Stability against breakup of charges (−3, +1, −1, +3) of masses (5, 3, 1.5, 1)

Four point charges move in continuous three-dimensional space, with H = Σ pᵢ²/2mᵢ + Σᵢ<ⱼ qᵢqⱼ/rᵢⱼ and ħ = 1. Particles 1 to 4 have charges −3, +1, −1, +3 and masses 5, 3, 1.5, 1. E is the bottom of the spectrum, at zero total momentum. Labels such as 12 name groups of particles. Is there a bound state, and by how much?

All bounds are rounded outwards (lower ones down, upper ones up). Percentages come from the printed numbers and, except the first trial function's, are rounded down.

By the HVZ theorem the continuum starts at the lowest breakup into two fragments. A trial energy proves binding only against lower bounds on those. A fragment with no attraction counts as 0, and a pair with attraction −g/r and ν = 1/mᵢ + 1/mⱼ has −g²/(2ν). Triples are bounded below by a verified local energy (Barta) or by their pairs. Upper bounds come from Gaussians or from their own breakups. Rounded outwards:
12: g = 3, ν = 8/15, energy −8.4375
14: g = 9, ν = 1.2, energy −33.75
23: g = 1, ν = 1, energy −0.5
34: g = 3, ν = 5/3, energy −2.7
123: [−8.44952, −8.43750], not shown to be below its pair 12
124: [−33.79808, −33.75000], not shown to be below its pair 14
134: [−33.80288, −33.75000], not shown to be below its pair 14
234: [−2.70364, −2.70000], not shown to be below its pair 34

The breakups are:
fragments | their charges | energy
14 + 23 | 0, 0 | −34.25
134 + 2 | −1, +1 | [−33.80288, −33.75000]
124 + 3 | +1, −1 | [−33.79808, −33.75000]
12 + 34 | −2, +2 | −11.1375
123 + 4 | −3, +3 | [−8.44952, −8.43750]
234 + 1 | +3, −3 | [−2.70364, −2.70000]
13 + 24 | −4, +4 | 0
The lowest is 14 + 23.

A first trial function is exp(−Σ aᵢⱼrᵢⱼ²), with a₁₂ = 0.060, a₁₄ = 16, a₂₃ = 0.28, a₃₄ = 0.0080 and the rest zero. Its kinetic energy is (3/2)Σaν ≈ (3/2)(0.060 × 8/15 + 16 × 1.2 + 0.28 × 1 + 0.0080 × 5/3) ≈ 29.3. Each ⟨1/r⟩ is √(8/(πΩ)), where Ω is the pair's resistance in a network of conductances aᵢⱼ: Ω₁₂ = 14.75, Ω₁₃ = 17.42, Ω₁₄ = 0.06247, Ω₂₃ = 3.484, Ω₂₄ = 14.80, Ω₃₄ = 17.46. The potential energy is −3 × 0.4155 + 3 × 0.3823 − 9 × 6.385 − 0.8549 + 3 × 0.4148 − 3 × 0.3819 ≈ −58.3. The total, about −29.0, is 15% short of −34.25000.

Sums of such Gaussians, with every aᵢⱼ locally optimized as a random search adds terms, under a growing cap on their widths, give in ball arithmetic the upper bounds U. Margins are relative, and rounded down.
Gaussians | U | margin below −34.25000 | seconds
1 | −29.070 | −15.2% | 0.08
3 | −33.969 | −0.821% | 0.3
8 | −34.218 | −0.0935% | 0.8
20 | −34.24830 | −0.00497% | 1.7
60 | −34.24981 | −5.55×10⁻⁴% | 3.7
200 | −34.24991 | −2.63×10⁻⁴% | 12

The best U stays 9.0×10⁻⁵ above the fragments' upper bound, with ⟨r₃₄⟩ = 74 in the last trial state. So no binding is found, though these bounds don't exclude it. A separate splitting of H into triples gives E ≥ −34.39, so the binding energy is at most 0.140.